A renormalized lower bound for the three-spin Ising chain in a transverse field

Each site n ∈ ℤ has a spin ½, with Pauli matrices Xₙ, Yₙ, Zₙ, and

H = Σₙ [−XₙXₙ₊₁Xₙ₊₂ − 1.5 Zₙ].

Bound the ground-state energy per site, e, by consistent marginals that a matrix-product tensor compresses.

Bounds are rounded outwards (lower ones down, upper ones up). Gaps come from the printed numbers.

Take the matrix-product state with A(↑) = [[20, −1], [−1, 5]] and A(↓) = [[3, 6], [6, 9]]. On the entries 11, 12, 22 of a symmetric M, its transfer map M → ΣAMAᵀ is [[409, −4, 37], [−2, 164, 49], [37, 98, 106]], with leading eigenvalue 413.58. Contracting with the fixed point [[0.888, 0.015], [0.015, 0.112]] (shown rounded) on both sides gives ⟨XₙXₙ₊₁Xₙ₊₂⟩ = 0.19936 and ⟨Zₙ⟩ = 0.90005, so e ≤ −1.5494. Bond dimension χ = 32 gives e ≤ −1.617533. The best product state found has −1.500000, which puts the correlation energy at about 0.117533. Gaps to −1.617533, in brackets below, are fractions of that.

Minimizing the energy over density matrices of a window whose left and right marginals agree gives e ≥ −1.803 on 3 sites (158%), −1.651 on 4 (28%), −1.636 on 5 (16%), −1.636 on 6 (16%) and −1.6216 on 7 (3.5%), the last in 2 s.

Beyond six sites, keep only ω = (1⊗W⊗1)ρ(1⊗W⊗1)ᵀ, of side 4χ², where W sends the inner spins to the product of their matrices: ↑↑ → [[401, −25], [−25, 26]], ↑↓ → [[54, 111], [27, 39]], ↓↑ → [[54, 27], [111, 39]], ↓↓ → [[45, 72], [72, 117]], and so on. If R and L multiply in one more spin's matrix on the right and on the left, the next length's ω′ ⪰ 0 has tr_right ω′ = (1⊗R)ω(1⊗R)ᵀ and tr_left ω′ = (L⊗1)ω(L⊗1)ᵀ. The true state meets all these conditions whatever the tensor, so each entry below is a lower bound on e. A column ends when it stalls, closes the gap or grows costly.

sites | side of ρ | the tensor above | a χ = 3 tensor with energy −1.6084 | a χ = 4 tensor with energy −1.617455
8 | 256 | −1.6256 (6.9%), 0.3 s | −1.6202 (2.3%), 0.7 s | −1.6201 (2.2%), 4 s
12 | 4096 | −1.6250 (6.4%), 0.3 s | −1.6194 (1.6%), 1 s | −1.61798 (0.38%), 14 s
16 | 65536 | −1.6249 (6.3%), 0.4 s | −1.6194 (1.6%), 2 s | −1.617592 (0.050%), 23 s
24 | 2²⁴ | not run | not run | −1.617579 (0.039%), 45 s

Compression leaves a gap of 0.000046 at best in this table, 88 times smaller than the 0.004067 of seven full sites. A random χ = 2 tensor gives −1.631 (11%) on 12 sites. Altogether −1.617579 ≤ e ≤ −1.617533. The lower bound comes from the table's entry for 24 sites and χ = 4, and the upper from the state with χ = 32, by separate certificates that are not printed.

uncertified mean | optimum on 24 sites, χ = 4 | a trial state of large χ
XₙXₙ₊₁Xₙ₊₂ | 0.2507 | 0.2503
Zₙ | 0.9112 | 0.9115